Rydberg blockade on an elongated pentagonal bipyramid, at detuning Δ = 1

Among 12 atoms, the blockaded pairs are the path 1–2–…–5, the path 6–7–…–10, 1–5, 1–6, 1–11, 2–7, 2–11, 3–8, 3–11, 4–9, 4–11, 5–10, 5–11, 6–10, 6–12, 7–12, 8–12, 9–12, 10–12. No such pair may be doubly excited. In units of half the Rabi frequency, H = −Σ σˣᵢ − Δk on the allowed configurations, where k counts excited atoms and Δ = 1. Bound the lowest energy E₀.

Bounds, including those on Hψ/ψ, ⟨k⟩ and the cliques' levels, are rounded outwards (lower ones down, upper ones up). Widths come from the printed bounds.

Keeping the blockade only inside the cliques {1,2}, {3,8}, {4,5,11}, {6,7,12}, {9,10} enlarges the space, which can only lower the energy. Each clique is then a superatom whose drive grows as √size, with lowest level −(1 + √(1 + 4×3))/2 > −2.303 and −(1 + √(1 + 4×2))/2 = −2, so E₀ ≥ −2×2.303 − 3×2 = −10.606.

Off-diagonal elements are ≤ 0, so E₀ ≥ min Hψ/ψ for any ψ > 0 (Barta). The N(k) configurations with k excitations leave at most F(k) atoms free to be excited. Take ψ = 0.77ᵏ. Then Hψ/ψ (last column) is lowest for an excited set that leaves the most free:
k | N | such a set | its free atoms | F | −k/0.77 − k − 0.77F ≥
0 | 1 | {} | {1…12} | 12 | −9.24
1 | 12 | {1} | {3,4,7,8,9,10,12} | 7 | −7.69
2 | 41 | {1,3} | {7,9,10,12} | 4 | −7.68
3 | 40 | {1,3,7} | {9,10} | 2 | −8.44
4 | 10 | {1,3,7,9} | {} | 0 | −9.2
So this ψ gives E₀ ≥ −9.24. From above, ψ = 0.8ᵏ weights the rows by N×0.64ᵏ ≈ 1, 7.68, 16.8, 10.5, 1.68. The unrounded weights give ⟨k⟩ ≥ 2.110, so E₀ ≤ −(1 + 2/0.8)⟨k⟩ ≤ −7.38.

Now let ψ be any function of k. Barta gives E₀ ≥ −8.17 if every ratio r(k) = ψ(k+1)/ψ(k) has F(k)r(k) ≤ 8.17 − k − k/r(k−1). Rounding each down:
  r(0) = 8.17/12 → 0.68
  r(1) = (8.17 − 1 − 1/0.68)/7 → 0.814
  r(2) = (8.17 − 2 − 2/0.814)/4 → 0.928
  r(3) = (8.17 − 3 − 3/0.928)/2 → 0.968
and finally 8.17 − 4 − 4/0.968 ≈ 0.038 ≥ 0. This is a tridiagonal eigenproblem with squared off-diagonals (k+1)F(k) = 12, 14, 12, 8. Rayleigh's upper bound replaces F(k) by its mean (k+1)N(k+1)/N(k), giving 12, 2²×41/12 ≈ 13.7, 3²×40/41 ≈ 8.78, 4²×10/40 ≈ 4.00.

Or each excited atom brings its own factor:
atoms | neighbours | factor | true occupation ≈
1…10 | 1: {2,5,6,11} | 0.83 | 0.23
11, 12 | 11: {1…5} | 0.29 | 0.03
Of the 104 configurations, none is worse than the first of these three:
  {11,12} excited, none free: −2 − 2/0.29 ≥ −8.897
  {11} excited, {6…10,12} free: −1 − 1/0.29 − 5×0.83 − 0.29 ≥ −8.889
  none excited, all free: −10×0.83 − 2×0.29 ≥ −8.880
So E₀ ≥ −8.897, against −9.24 with one factor.

Barta's and Rayleigh's bounds, each optimized separately, with parameters counted after symmetry and widths relative to the 3.6608 that driving provably gains below −4:
  ψ(k), from the two tridiagonal eigenvalues (4 parameters): [−8.1625, −7.4652], 19%
  a factor per excited atom (2 parameters): [−8.8434, −7.5364], 36%
  × a function of k (5 parameters): [−8.1083, −7.5875], 14%
  × a factor per free atom (7 parameters): [−7.7626, −7.6570], 2.9%
  × second-neighbour pair factors (9 parameters): [−7.6655, −7.6608], 0.13%
  eigenvector (all 104 configurations): [−7.6609, −7.6608]

Elsewhere ψ(k) gives [−2.43, −2.39] at Δ = −4, [−6.03, −5.65] at Δ = 0, [−10.99, −10.07] at Δ = 2 and [−80.40, −80.20] at Δ = 20. For large Δ the ends approach −4Δ − 8/Δ and −4Δ − 4.00/Δ.